One electron on the bare nuclei of CH₃ClS (SMILES SCCl)

The 6 nuclei of CH₃ClS are fixed by this idealized Z-matrix, in bohr and degrees:
S1
C2 S1 3.4
Cl3 C2 3.35 S1 111
H4 S1 2.55 C2 96 Cl3 50
H5 C2 2.05 S1 110 H4 −70
H6 C2 2.05 S1 110 H4 170
One nonrelativistic electron in ℝ³ has H = −½Δ − Σ Zᵢ/rᵢ in atomic units. We enclose the deepest levels of this ion, CH₃ClS⁴¹⁺.

Bounds are rounded outwards (lower ones down, upper ones up). Percentages come from the printed numbers.

Near a nucleus Z, the other 5 attract by Φ + U₁ + U₂ + …, where the multipole Uₗ has the angular mean square (Mₗrˡ)²/(2l+1), so M₁ is the field. Its 1s level should be near e = −Z²/2 − Φ. Distances are shown rounded, but all sums use them unrounded.
S1: Φ = 6/3.4 + 17/5.56 + 1/2.55 + 2×1/4.53 ≈ 5.654, so e ≈ −133.654. The fields, 0.55 from Cl3, 0.52 from C2, 0.15 from H4, 0.049 from H5 and 1 more, combine to M₁ = 1.12; M₂ = 0.209 and M₃ = 0.058.
Cl3: Φ = 16/5.56 + 6/3.35 + 1/5.45 + 2×1/4.45 ≈ 5.301, so e ≈ −149.801. The fields, 0.53 from C2, 0.52 from S1, 0.051 from H5, 0.051 from H6 and 1 more, combine to M₁ = 1.11; M₂ = 0.236 and M₃ = 0.054.

Cutting space into disjoint balls and their exterior, with Neumann conditions, lowers every level. For a nucleus alone in a ball of radius d, the slopes of hydrogen's regular s and p solutions at Zd give floors, in units of Z²: Cl (d = 0.9) has its first two levels above −0.501×289 and −0.126×289; S (d = 1) has its first two levels above −0.501×256 and −0.126×256; C (d = 0.7) has no level under −0.522×36; H (d = 0.5) has no level under −3.056. In Cl3's ball the others attract by at most Σ Z/(distance − 0.9) ≈ 16/4.66 + 6/2.45 + 1/4.55 + 2×1/3.55, which rounds up to 6.7. The exterior's potential is harmonic, so it is lowest on some ball's surface. For each ball, here are that attraction, the floors under its first two levels, and the floor under the potential on its surface.
ball | others | first | second | surface
S1 | 7.5 | −135.8 | −39.8 | −23.5
C2 | 14.1 | −32.9 | – | −22.7
Cl3 | 6.7 | −151.5 | −43.2 | −25.6
H4 (the worst H) | 13.2 | −16.3 | – | −15.2
So at most 2 levels lie under ρ = −43.2, set by Cl3's second level, and the ground energy is at least −151.5, against −882 for the united atom. The balls tried give no ρ a full hartree above the 1s levels of C, so those aren't enclosed.

With that count, Temple's lower bound lies about σ²/(−43.2 − e) under the energy of a trial function with variance σ². A plain 1s has σ² ≈ M₁²/Z² + 9M₂²/2Z⁴ + 45M₃²/Z⁶. The factor 1 + Σ Uₗ(1/(lZ²) + r/((l+1)Z)), over l ≤ L, cancels those multipoles and gains about 9M₁²/4Z⁴ + 15M₂²/2Z⁶ + 525M₃²/8Z⁸.
S1: σ² ≈ 1.12²/256 + 0.209²/14564 + 0.058²/372827 ≈ 0.0049, and with every remainder bounded it is at most 0.0050, costing 0.0050/90.5 = 5.5×10⁻⁵. Polarizing gains 4.3×10⁻⁵ + 2.0×10⁻⁸ + 5.1×10⁻¹¹, and leaves σ² ≤ 3.3×10⁻⁶, 2.4×10⁻⁸, 1.4×10⁻⁸ for L = 1, 2, 3.
Cl3: σ² ≈ 1.11²/289 + 0.236²/18560 + 0.054²/536390 ≈ 0.0043, and with every remainder bounded it is at most 0.0043, costing 0.0043/107 = 4.0×10⁻⁵. Polarizing gains 3.3×10⁻⁵ + 1.7×10⁻⁸ + 2.7×10⁻¹¹, and leaves σ² ≤ 3.3×10⁻⁶, 1.4×10⁻⁸, 8.0×10⁻⁹ for L = 1, 2, 3.

Lehmann's method treats the 2 functions together: if (H−λ)(H−ρ) is negative on the span of m of them, m levels lie between λ and ρ. Terms between sites are bounded by Cauchy–Schwarz. This and Ritz's upper bounds take 0.2 s of interval arithmetic. The table has each level's enclosure without polarization, its widths before rounding as L grows, and the best enclosure.
level | near | L=0 | widths at L=1, 2, 3 | best | width/Φ
1 | Cl3 | [−149.800601, −149.800559] | 3×10⁻⁸, 1×10⁻¹⁰, 8×10⁻¹¹ | [−149.800593178, −149.800593177] | 2×10⁻⁸%
2 | S1 | [−133.654265, −133.654210] | 4×10⁻⁸, 2×10⁻¹⁰, 1×10⁻¹⁰ | [−133.654253243, −133.654253242] | 2×10⁻⁸%

To more digits S1's e is in [−133.6542101, −133.6542100], so level 2 lies between 4.31×10⁻⁵ and 4.33×10⁻⁵ below it. The balls' −151.5 was 1.1% too low.